A ground-state mean from energy bounds: a multi-spin Ising model in a transverse field on an infinite sawtooth chain

Each site has a spin ½ with Pauli matrices X, Y, Z, and a string is a product of these. H is the sum of h over all shifts of the site numbers by multiples of 2. Its ground-state energy is e₀ for each copy of h. Enclose ⟨O⟩ in any ground state that those shifts leave unchanged, for
  (a) h = Z₁Z₂Z₃ − X₁ − 2X₂
    O = −Z₁Z₂Z₃
  (b) h = Z₁Z₂Z₃ − 2X₁ − 2X₂
    O = X₁ + X₂
  (c) h = Z₁Z₂Z₃ − 2X₁ − 2X₂
    O = X₁
  (d) h = 3Z₁Z₂Z₃ − X₁ − 5X₂
    O = −Z₁Z₂Z₃

Bounds are rounded outwards (lower ones down, upper ones up). Percentages come from the rounded numbers as printed.

(a) For an upper bound, start from the state with X₁ = X₂ = 1, repeated every two sites. With c = cos θ and s = sin θ, U = exp(iθG/2) has U†PU = cP + i·sPG if P anticommutes with G. Apply U, with all its repeats, for
  G = Z₁Y₂Z₃, c₁ = 24/25, s₁ = −7/25
Only products of the fixed strings have nonzero means in the starting state, so ⟨Z₁Z₂Z₃⟩ = s₁ = −7/25, ⟨X₁⟩ = c₁² = 576/625, ⟨X₂⟩ = c₁ = 24/25. This gives ⟨h⟩ = −7/25 − 576/625 − 2·(24/25) = −3.1216.

From here on, consider only states that H's shifts leave unchanged, so that a string and its shifts have the same mean. If K = h + λO has ⟨K⟩ ≥ L in every such state, then in a ground state λ⟨O⟩ is at least L minus the trial energy.

For λ = 1/2, K = (1/2)Z₁Z₂Z₃ − X₁ − 2X₂. On any set of mutually anticommuting strings P, Σ⟨P⟩² ≤ 1, because the operator Σ⟨P⟩P has the mean Σ⟨P⟩² and squares to that same number. These inequalities can be added with weights. The weighted sets
  1 × {Z₁Z₂Z₃, X₁}
  2 × {Z₁Z₂Z₃, X₂}
add up to 3⟨Z₁Z₂Z₃⟩² + ⟨X₁⟩² + 2⟨X₂⟩² ≤ 3. By Cauchy–Schwarz, with each squared coupling divided by its coefficient in that sum,
  ⟨K⟩² ≤ 3·((1/4)/3 + 1 + 4/2) = 37/4,
so ⟨O⟩ ≥ (−√(37/4) + 3.1216)/(1/2) ≥ 0.160.

For λ = −1/2, K = (3/2)Z₁Z₂Z₃ − X₁ − 2X₂. The weighted sets
  1 × {Z₁Z₂Z₃, X₁}
  2 × {Z₁Z₂Z₃, X₂}
add up to 3⟨Z₁Z₂Z₃⟩² + ⟨X₁⟩² + 2⟨X₂⟩² ≤ 3. By Cauchy–Schwarz,
  ⟨K⟩² ≤ 3·((9/4)/3 + 1 + 4/2) = 45/4,
so ⟨O⟩ ≤ (√(45/4) − 3.1216)/(1/2) ≤ 0.466.

Hence 0.160 ≤ ⟨O⟩ ≤ 0.466, which is 15% of [−1, 1]. Numerically (uncertified, on a ring of 12 sites) ⟨O⟩ ≈ 0.247.

(b) For an upper bound, start from the state with X₁ = X₂ = 1, repeated every two sites. Apply U, with all its repeats, for
  G = Z₁Y₂Z₃, c₁ = 40/41, s₁ = −9/41
Then ⟨Z₁Z₂Z₃⟩ = s₁ = −9/41, ⟨X₁⟩ = c₁² = 1600/1681, ⟨X₂⟩ = c₁ = 40/41. This gives ⟨h⟩ = −9/41 − 2·(1600/1681) − 2·(40/41) = −6849/1681 ≤ −4.0743.

For λ = 1, K = Z₁Z₂Z₃ − X₁ − X₂. The weighted sets
  1 × {Z₁Z₂Z₃, X₁}
  1 × {Z₁Z₂Z₃, X₂}
add up to 2⟨Z₁Z₂Z₃⟩² + ⟨X₁⟩² + ⟨X₂⟩² ≤ 2. By Cauchy–Schwarz,
  ⟨K⟩² ≤ 2·(1/2 + 1 + 1) = 5,
so ⟨O⟩ ≥ (−√5 + 4.0743) ≥ 1.838.

For λ = −4, K = Z₁Z₂Z₃ − 6X₁ − 6X₂. The weighted sets
  1 × {Z₁Z₂Z₃, X₁}
  1 × {Z₁Z₂Z₃, X₂}
add up to 2⟨Z₁Z₂Z₃⟩² + ⟨X₁⟩² + ⟨X₂⟩² ≤ 2. By Cauchy–Schwarz,
  ⟨K⟩² ≤ 2·(1/2 + 36 + 36) = 145,
so ⟨O⟩ ≤ (√145 − 4.0743)/4 ≤ 1.992.

Hence 1.838 ≤ ⟨O⟩ ≤ 1.992, which is 3.9% of [−2, 2]. Numerically ⟨O⟩ ≈ 1.958.

(c) For an upper bound, start from the state with X₁ = X₂ = 1, repeated every two sites. Apply U, with all its repeats, for
  G = Z₁Y₂Z₃, c₁ = 40/41, s₁ = −9/41
Then ⟨Z₁Z₂Z₃⟩ = s₁ = −9/41, ⟨X₁⟩ = c₁² = 1600/1681, ⟨X₂⟩ = c₁ = 40/41. This gives ⟨h⟩ = −9/41 − 2·(1600/1681) − 2·(40/41) = −6849/1681 ≤ −4.0743.

For λ = 3/2, K = Z₁Z₂Z₃ − (1/2)X₁ − 2X₂. The weighted sets
  1 × {Z₁Z₂Z₃, X₁}
  4 × {Z₁Z₂Z₃, X₂}
add up to 5⟨Z₁Z₂Z₃⟩² + ⟨X₁⟩² + 4⟨X₂⟩² ≤ 5. By Cauchy–Schwarz,
  ⟨K⟩² ≤ 5·(1/5 + (1/4)/1 + 4/4) = 29/4,
so ⟨O⟩ ≥ (−√(29/4) + 4.0743)/(3/2) ≥ 0.921.

For λ = −4, K = Z₁Z₂Z₃ − 6X₁ − 2X₂. The weighted sets
  3 × {Z₁Z₂Z₃, X₁}
  1 × {Z₁Z₂Z₃, X₂}
add up to 4⟨Z₁Z₂Z₃⟩² + 3⟨X₁⟩² + ⟨X₂⟩² ≤ 4. By Cauchy–Schwarz,
  ⟨K⟩² ≤ 4·(1/4 + 36/3 + 4) = 65,
so ⟨O⟩ ≤ (√65 − 4.0743)/4 ≤ 0.997.

Hence 0.921 ≤ ⟨O⟩ ≤ 0.997, which is 3.8% of [−1, 1]. Numerically ⟨O⟩ ≈ 0.972.

(d) For an upper bound, start from the state with X₁ = X₂ = 1, repeated every two sites. Apply U, with all its repeats, for
  G = Z₁Y₂Z₃, c₁ = 12/13, s₁ = −5/13
Then ⟨Z₁Z₂Z₃⟩ = s₁ = −5/13, ⟨X₁⟩ = c₁² = 144/169, ⟨X₂⟩ = c₁ = 12/13. This gives ⟨h⟩ = 3·(−5/13) − 144/169 − 5·(12/13) = −1119/169 ≤ −6.6213.

For λ = 1, K = 2Z₁Z₂Z₃ − X₁ − 5X₂. The weighted sets
  1 × {Z₁Z₂Z₃, X₁}
  5 × {Z₁Z₂Z₃, X₂}
add up to 6⟨Z₁Z₂Z₃⟩² + ⟨X₁⟩² + 5⟨X₂⟩² ≤ 6. By Cauchy–Schwarz,
  ⟨K⟩² ≤ 6·(4/6 + 1 + 25/5) = 40,
so ⟨O⟩ ≥ (−√40 + 6.6213) ≥ 0.296.

For λ = −3/2, K = (9/2)Z₁Z₂Z₃ − X₁ − 5X₂. The weighted sets
  1 × {Z₁Z₂Z₃, X₁}
  5 × {Z₁Z₂Z₃, X₂}
add up to 6⟨Z₁Z₂Z₃⟩² + ⟨X₁⟩² + 5⟨X₂⟩² ≤ 6. By Cauchy–Schwarz,
  ⟨K⟩² ≤ 6·((81/4)/6 + 1 + 25/5) = 225/4,
so ⟨O⟩ ≤ (√(225/4) − 6.6213)/(3/2) ≤ 0.586.

Hence 0.296 ≤ ⟨O⟩ ≤ 0.586, which is 15% of [−1, 1]. Numerically ⟨O⟩ ≈ 0.403.